Bounds on the spin states of a ligand-centred triangle of three spin-1/2 ions

The cluster has five orbitals and seven electrons, with model parameters in eV:
- ions A, B and C: orbital d₁ at ε = −2; U = 4
- ligand L: orbitals x and y at ε = 0; no interaction
Each atom has Σ εᵢnᵢ + U Σ nᵢ↑nᵢ↓. The hopping −t Σσ (c†ᵢσ cⱼσ + h.c.) has t = 1.2 for A(d₁)–L(x); t = −0.6 for B(d₁)–L(x) and C(d₁)–L(x); t = 1.04 for B(d₁)–L(y); t = −1.04 for C(d₁)–L(y).

E(S) is this finite model's lowest energy with total spin S, measured from −6 eV, the rounded minimum without hopping. Which spin is lowest, and how much of the Hilbert space does a proof need?

Bounds are rounded outwards (lower ones down, upper ones up, after a tiny safety margin that can shift even round values). Differences and percentages come from the printed numbers.

Write n(s) for an atom with n electrons and spin s. The atomic multiplets used below are
- A, B and C: 0(0) at 0; 1(1/2) at −2; 2(0) at 0
- L: 0 for any filling

Sort the states of spin S into classes by the multiplet on each atom, merging classes that differ by a symmetry of the bond pattern. If a state's parts have lengths xₖ, then ⟨H⟩ ≥ Σ fₖxₖ² − 2Σ τₖₗxₖxₗ, where fₖ is class k's atomic energy and τₖₗ, for l < k, is the norm of the hopping between two classes. So this comparison matrix's lowest eigenvalue bounds E(S) from below. The matrix has seven classes for S = 1/2 and three classes for S = 3/2.

class | A B C L | f | τ to earlier rows, S = 1/2 | τ to earlier rows, S = 3/2 | x² at the bound, S = 1/2 | true weight
1 | 1(1/2) 1(1/2) 1(1/2) 4(0) | 0 | – | – | 0.349 | 0.463
2 | 2(0) 1(1/2) 1(1/2) 3(1/2) | 2 | 2.08 to 1 | 2.08 to 1 | 0.421 | 0.389
3 | 2(0) 1(1/2) 0(0) 4(0) | 4 | 1.90 to 2 | no such state | 0.051 | 0.021
4 | 2(0) 2(0) 1(1/2) 2(0) | 4 | 2.29 to 2 | no such state | 0.087 | 0.063
5 | 2(0) 2(0) 1(1/2) 2(1) | 4 | 1.80 to 2 | 2.08 to 2 | 0.062 | 0.048
6 | 2(0) 2(0) 0(0) 3(1/2) | 6 | 1.47 to 3, 1.20 to 4, 1.47 to 5 | no such state | 0.016 | 0.005
7 | 2(0) 2(0) 2(0) 1(1/2) | 6 | 1.80 to 4, 1.80 to 5 | no such state | 0.014 | 0.011

With their entries unrounded, the matrices' lowest eigenvalues are at least −2.284 and −1.557. Next, keep all states below a cut in f. Alone they give an upper bound. Keeping their coupling to the rest, whose own block is replaced by floors from its comparison matrix, gives a lower bound. For S = 1/2 the cuts keep 2, 14 and 32 of 40 states. The last row is a verified diagonalization, and the others took 0.07 s in all.

method | E(1/2) | E(3/2)
classes by charge alone | ≥ −2.154 | ≥ −1.557
classes by multiplet | ≥ −2.284 | ≥ −1.557
cut at 1 eV | [−2.284, 0.001] | [−1.557, 0.001]
cut at 3 eV | [−2.126, −1.307] | [−1.557, −1.307]
cut at 6 eV | [−1.840, −1.739] | [−1.557, −1.556]
all states | [−1.8400, −1.8399] | [−1.5562, −1.5561]

For S = 1/2 the multiplet bound misses the last row's upper end by 0.4441 eV, or 24% of |E(1/2)|, which measures the gain from hopping. Making the true state's couplings between classes all negative changes nothing, so the slack comes from its parts not attaining the norms and floors. Finer classes needn't help: for S = 1/2, splitting the charge classes by multiplet lowers the bound. The ground state is a doublet, and the quartet is 283.7 to 283.9 meV higher. Given its upper bound, the rows down to classes by charge alone already exclude the other spin shown.

With every hopping scaled, the bound by multiplet and a numerical eigenvector give these brackets.

factor | E(1/2) | E(3/2) | width/|E(1/2)|
0.25 | [−0.1385, −0.1329] | [−0.13083, −0.13082] | 4.2%
0.5 | [−0.581, −0.511] | [−0.48226, −0.48225] | 14%
1.5 | [−4.490, −3.641] | [−2.84298, −2.84297] | 23%
2 | [−6.848, −5.649] | [−4.21174, −4.21173] | 21%